A lower bound from overlapping impurity models for 1,3,5-trivinylbenzene in the Hubbard model

The molecule is C₁₂H₁₂, with the SMILES C=Cc1cc(C=C)cc(C=C)c1. Its 12 carbons, numbered in that order, have one π orbital each, and the 12 bonds are 1–2–…–7, 8–9–10–11, 3–12, 5–8 and 9–12. The Hamiltonian is H = −Σ tᵢⱼhᵢⱼ + U Σ nᵢ↑nᵢ↓, where hᵢⱼ = Σσ (c†ᵢσ cⱼσ + h.c.) hops along a bond. The hopping tᵢⱼ is 1.1 on 1–2, 6–7 and 10–11, 0.9 on 2–3, 5–6 and 9–10, and 1 on the other bonds, with U = 4.

We bound E₀, the lowest energy of this finite lattice model with 12 π electrons, by writing H as small impurity models plus free electrons.

Bounds are rounded outwards (lower ones down, upper ones up). Gaps and their percentages come from the printed numbers.

The Hückel levels are ±2.250, ±1.595 (twice), ±0.978 and ±0.690 (twice), so 12 free electrons close a shell below a gap of 1.380. The best determinant found, which breaks spin symmetry with |n↑ − n↓| up to 0.84, gives −5.634 and a Lanczos vector of spin 0 over 853,776 determinants gives E₀ ≤ −7.254. The difference, 1.620, serves as the correlation energy.

Let P be the spin-summed density matrix of free electrons at a temperature τ. For τ = 1, the best of seven tried for single atoms, the chemical potential is 0.00 and the occupations, each rounded from its full value, are 1.81, 1.66 (×2), 1.45, 1.33 (×2), 0.67 (×2), 0.55, 0.34 (×2) and 0.19. In P, atom i is tied to just one other orbital, its bath fᵢ ∝ Σ Pᵢⱼcⱼ over j ≠ i. Since 4n↑n↓ = 2(n − 1)² + 2(n − 1), we take from H, for each atom, the two-orbital piece 2(nᵢ − 1)² − vΣσ(c†ᵢσfᵢσ + h.c.), with fᵢ normalized. What remains has no interaction, and the lowest energies of all the parts add up to a lower bound, although the fᵢ overlap. A piece's lowest energy is 1 − √(1 + 4v²). Below, fᵢ is row i of 100P, rounded and without its smallest entries, for the first of the equivalent atoms; v is tuned; and the slack is the piece's mean in the symmetry-averaged trial state less its bound.

atoms | fᵢ ∝ | v | energy ≥ | slack
1, 7, 11 | 48c₂ − 3c₄ − 3c₁₂ | 0.49 | −0.4002 | 0.026
2, 6, 10 | 48c₁ + 34c₃ − 2c₅ − 2c₉ | 0.67 | −0.6721 | 0.081
3, 5, 9 | 39c₄ + 39c₁₂ + 34c₂ − 5c₈ − 2c₆ − 2c₁₀ | 0.75 | −0.8028 | 0.149
4, 8, 12 | 39c₃ + 39c₅ − 5c₉ − 3c₁ − 3c₇ | 0.54 | −0.4719 | 0.110

The 12 pieces add up to at least −7.041. H's one-body matrix less theirs has eigenvalues e = ±0.515, ±0.133 (twice), ±0.008 and ±0.002 (twice), and the remainder is Σ e(n − 1) over those orbitals. With 12 electrons Σ e(n − 1) is at least −1.586, so E₀ ≥ −1.586 − 7.041 = −8.627. The 12 pieces' slacks add up to 1.098, which is 80% of the 1.373 between this and the upper bound. The pieces take so much hopping that the gap at the Fermi level shrinks from 1.380 to almost nothing in the remainder.

With P unrounded, τ sets how far the baths reach. A piece can also be a bond with its baths (orthogonalized to it and each other), any one-body terms and tuned shares of U. Each bound is found and verified in about 0.06 s for atoms and 0.2 s for bonds, and gaps are shares of the correlation energy.

τ | neighbours' share of Σ Pᵢⱼ², i ≠ j | E₀ ≥ from 12 atoms | gap | E₀ ≥ from 12 bonds | gap
0.1 | 89% | −9.571 | 143% | −7.934 | 42%
0.2 | 90% | −9.444 | 135% | −7.917 | 41%
0.3 | 93% | −9.200 | 120% | −7.866 | 38%
0.5 | 96% | −8.828 | 97% | −7.745 | 30%
0.7 | 98% | −8.678 | 88% | −7.665 | 25%
1 | 99% | −8.625 | 85% | −7.614 | 22%
2 | 99.9% | −8.665 | 87% | −7.739 | 30%

At τ = 1, the 15 connected triples with their baths (up to six orbitals, 9.7 s) give E₀ ≥ −7.444, a gap of 12%. Without baths, the bounds and gaps are −15.595 (515%) for atoms, −11.625 (270%) for bonds, −8.856 (99%) for triples and −8.065 (50%) for connected sets of four. At best, −7.444 ≤ E₀ ≤ −7.254. At other U, the best of those temperatures give:

U | best determinant | E₀ ≤ | τ | E₀ ≥ from atoms | gap | τ | E₀ ≥ from bonds | gap
0.5 | −14.0949 | −14.1548 | 0.2 | −14.2229 | 114% | 0.1 | −14.1694 | 24%
1 | −12.594 | −12.834 | 0.3 | −13.080 | 103% | 0.1 | −12.892 | 24%
2 | −9.594 | −10.542 | 0.5 | −11.263 | 76% | 0.5 | −10.741 | 21%
8 | −2.962 | −4.126 | 2 | −5.478 | 116% | 2 | −4.465 | 29%